An electron around a charged core in a spherical shell with a Robin wall: local-energy bounds

In effective atomic units, H = −½∇² − 2/r acts in the 3D continuum region 1 < r < 3, with ψ = 0 at r = 1 and ∂ψ/∂r = −2ψ at r = 3. Bound E, the lowest level with ℓ = 1, from both sides. Levels are counted within that sector.

Bounds, including intermediate ones, are rounded outwards (lower ones down, upper ones up). Gaps and shortfalls come from the printed numbers.

Since −2/r ≥ −2, and the lowest level without it is at least 1.008, E ≥ −0.9920.

Put r = 1 + 2x and write the radial function as f(x)/r. On 0 < x < 1,
  Hf = [−(1 + 4x + 4x²)f″ − (8 + 32x)f]/(8 + 32x + 32x²).
The boundary conditions are f(0) = 0 and f′(1) = −(10/3)f(1). If f > 0 inside, E lies between the extremes of the local energy e = Hf/f (Barta). For e to stay finite, f needs f″(0) = 0.

For f = a₀ + a₁x + a₂x² + a₃x³ that means a₀ = 0, a₂ = 0 and 10a₀ + 13a₁ + 16a₂ + 19a₃ = 0, so f = 19x − 13x³ = x(19 − 13x²). Then e = (−37 − 148x + 208x² + 208x³)/(76 + 304x + 252x² − 208x³ − 208x⁴), which is least at x = 0 and greatest at x = 1, so −37/76 ≤ E ≤ 77/72.

Degree 4 allows:
  f = x(14 − 20x² + 9x³) = 14x − 20x³ + 9x⁴,
  f′ = 14 − 60x² + 36x³,
  f″ = −120x + 108x²,
  (8 + 32x + 32x²)·Hf = 8x − 76x² + 208x³ + 136x⁴ − 288x⁵,
  e = (2 − 19x + 52x² + 34x³ − 72x⁴)/(28 + 112x + 72x² − 142x³ − 88x⁴ + 72x⁵).
Expand both polynomials in x^j(1 − x)^(5 − j):
j | numerator | denominator | ratio
0 | 2 | 28 | 0.071
1 | −9 | 252 | −0.036
2 | −4 | 800 | −0.005
3 | 96 | 1026 | 0.094
4 | 86 | 432 | 0.199
5 | −3 | 54 | −0.056
The denominators are positive, so f has no other zero and e is a weighted mean of the ratios. Rows 5 and 4, rounded outwards, prove −0.056 ≤ E ≤ 0.200. Subdivision sharpens that to −0.056 ≤ E ≤ 0.105, with e least at x = 1.

Degree 9 does better:
  f = x(86 − 123x² + 8x³ + 137x⁴ − 163x⁵ + 107x⁶ − 41x⁷ + 7x⁸) = 86x − 123x³ + 8x⁴ + 137x⁵ − 163x⁶ + 107x⁷ − 41x⁸ + 7x⁹,
  f′ = 86 − 369x² + 32x³ + 685x⁴ − 978x⁵ + 749x⁶ − 328x⁷ + 63x⁸,
  f″ = −738x + 96x² + 2740x³ − 4890x⁴ + 4494x⁵ − 2296x⁶ + 504x⁷,
  (8 + 32x + 32x²)·Hf = 50x + 104x² + 812x³ − 2582x⁴ + 2754x⁵ + 800x⁶ − 4936x⁷ + 4072x⁸ − 760x⁹ − 224x¹⁰,
  e = (25 + 52x + 406x² − 1291x³ + 1377x⁴ + 400x⁵ − 2468x⁶ + 2036x⁷ − 380x⁸ − 112x⁹)/(344 + 1376x + 884x² − 1936x³ − 1292x⁴ + 1668x⁵ + 12x⁶ − 1060x⁷ + 1084x⁸ − 544x⁹ + 112x¹⁰).
Expand both polynomials in x^j(1 − x)^(10 − j):
j | numerator | denominator | ratio
0 | 25 | 344 | 0.07267
1 | 302 | 4816 | 0.06271
2 | 1999 | 28748 | 0.06954
3 | 6829 | 95952 | 0.07117
4 | 13326 | 197732 | 0.06739
5 | 17139 | 262828 | 0.06521
6 | 15224 | 228708 | 0.06657
7 | 8623 | 128436 | 0.06714
8 | 2829 | 44388 | 0.06373
9 | 555 | 8424 | 0.06588
10 | 45 | 648 | 0.06944
Rows 1 and 0, rounded outwards, prove 0.06270 ≤ E ≤ 0.07268. Subdivision sharpens that to 0.06581 ≤ E ≤ 0.07268, with e least near x = 0.79.

The next level in the sector is Δ ≈ 2.67 higher. Polynomials fitted to flatten e about a numerical solution's energy, checked exactly, give:
degree | lower | upper | gap/Δ | seconds
5 | 0.025 | 0.123 | 0.037 | 0.008
7 | 0.061 | 0.073 | 0.0045 | 0.01
9 | 0.06631 | 0.06730 | 3.7e-4 | 0.01
11 | 0.066744 | 0.066840 | 3.6e-5 | 0.02
14 | 0.0667899 | 0.0667927 | 1.0e-6 | 0.02
17 | 0.066791247 | 0.066791322 | 2.8e-8 | 0.03

At E ≈ 0.06679 the eigenfunction's series begins x − 1.42x³ + 2.21x⁵, and f/86 begins x − 1.43x³ + 0.0930x⁴ + 1.59x⁵. The printed f of degree 9 has ⟨r⟩ ≈ 2.179, against 2.180 for the eigenfunction (both uncertified). Its bounds are 0.0026 Δ apart, while its mean energy is only 6.0e-8 Δ above E (from unrounded values). The comparison bound falls short of the best upper bound by 0.40 Δ (potential's minimum).

The sector's lowest level of H + g/r is concave in g, with slope ⟨1/r⟩. Local-energy bounds put it above 0.114543 at g = 0.1, above 0.018964 at g = −0.1 and below 0.066792 at g = 0. The two chords give 0.47751 ≤ ⟨1/r⟩ ≤ 0.47828.